First stop band for sound in a laminate of three layers

Longitudinal waves cross an infinite laminate of period 1, obeying −(p u′)′ = λ w u with λ = (2πν)². Its layers have thicknesses d = 0.6, 0.2 and 0.2, moduli p = 2, 2 and 50, and densities w = 1, 5 and 8. Bound the frequencies ν₁ and ν₂ at the edges of the first gap.

Bounds are rounded outwards (lower ones down, upper ones up). Percentages come from the printed numbers, and those after “at least” are rounded down.

The edges are the two lowest antiperiodic eigenvalues λⱼ = 1/xⱼ, and by Hadamard's theorem the period's transfer matrix has (2 + tr T)/4 = Π(1 − λxⱼ). A layer with r = d/p, m = wd and φ² = λrm multiplies (u, pu′) by [[cos φ, r sin φ/φ], [−λm sin φ/φ, cos φ]]. The running product T is a power series with exact rational coefficients, shown here cut short and rounded:

through layer | r | m | T₁₁ | T₁₂ | T₂₁ | T₂₂
1 | 0.3 | 0.6 | 1 − 0.09λ + 0.00135λ² | 0.3 − 0.009λ | −0.6λ + 0.018λ² | 1 − 0.09λ + 0.00135λ²
2 | 0.1 | 1 | 1 − 0.2λ + 0.0090667λ² | 0.4 − 0.034667λ | −1.6λ + 0.15467λ² | 1 − 0.44λ + 0.020267λ²
3 | 0.004 | 1.6 | 1 − 0.2096λ + 0.010334λ² | 0.404 − 0.037711λ | −3.2λ + 0.48149λ² | 1 − 1.0832λ + 0.077826λ²

The full, unrounded product has
(2 + tr T)/4 ≈ 1 − 0.3232 λ + 0.02203989 λ² − 0.0005567743 λ³ + 7.181282×10⁻⁶ λ⁴ − 5.608331×10⁻⁸ λ⁵ + …

The xⱼ are the Green's operator's eigenvalues, all positive, and Newton's identities give its traces sₙ = Σ xⱼⁿ:
s₁ = Σr Σm/4 = 0.404×3.2/4 = 0.3232
s₂ ≈ 0.3232 s₁ − 0.02203989 × 2 ≈ 0.06037846
s₃ ≈ 0.3232 s₂ − 0.02203989 s₁ + 0.0005567743 × 3 ≈ 0.01406135
s₄ ≈ 0.3232 s₃ − 0.02203989 s₂ + 0.0005567743 s₁ − 7.181282×10⁻⁶ × 4 ≈ 0.003365118
s₅ ≈ 0.3232 s₄ − 0.02203989 s₃ + 0.0005567743 s₂ − 7.181282×10⁻⁶ s₁ + 5.608331×10⁻⁸ × 5 ≈ 0.0008092721

Since x₁ ≤ s₁, ν₁ ≥ 0.279 (Lyapunov, Krein). The ratio sₙ/sₙ₋₁ bounds x₁ from below, being a weighted mean of the xⱼ. Likewise the roots of (s₃ − xs₂)(s₅ − xs₄) = (s₄ − xs₃)² are Ritz values, and bound x₁ and x₂ from below. From these s₂ to s₅, x² − 0.282923x + 0.0101554 ≈ 0, so x₁ ≥ 0.24073 and x₂ ≥ 0.0421. Each leaves less of s₅ for the other: x₁⁵ + x₂⁵ ≤ s₅, with x₂ ≤ x₁, gives x₁ ≤ 0.24078 and x₂ ≤ 0.0608. The exact traces confirm all four. Without rounding, in terms of ν = 1/(2π√x), and ending at other traces, against a true gap of about 0.41173 (uncertified, from the roots of 2 + tr T):

last trace | ν₁ | ν₂ | share of the gap proved
1 | ≥ 0.279 | ≥ 0.395 | none
2 | [0.321, 0.369] | ≥ 0.398 | 7.04%
3 | [0.3239, 0.3298] | ≥ 0.474 | 35.0%
4 | [0.32430, 0.32481] | [0.561, 1.001] | 57.4%
5 | [0.324352, 0.324375] | [0.659, 0.775] | 81.3%
6 | [0.3243563, 0.3243574] | [0.708, 0.745] | 93.2%
7 | [0.3243565, 0.3243567] | [0.727, 0.739] | 97.8%
8 | [0.3243565, 0.3243566] | [0.7337, 0.7367] | 99.4%
9 | [0.3243565, 0.3243566] | [0.73544, 0.73626] | 99.8%

Nine traces take 25 ms and forbid 0.3243566 < ν < 0.73544, a band 78% as wide as its central frequency. By their upper bounds, the two edges supply at least 74% and 14% of s₁, and 99% and 0.72% of s₃. The travel time is Σ√(rm) ≈ 0.4243 + 0.3162 + 0.08000, so Bragg's condition gives ν ≈ 0.609, inside the gap.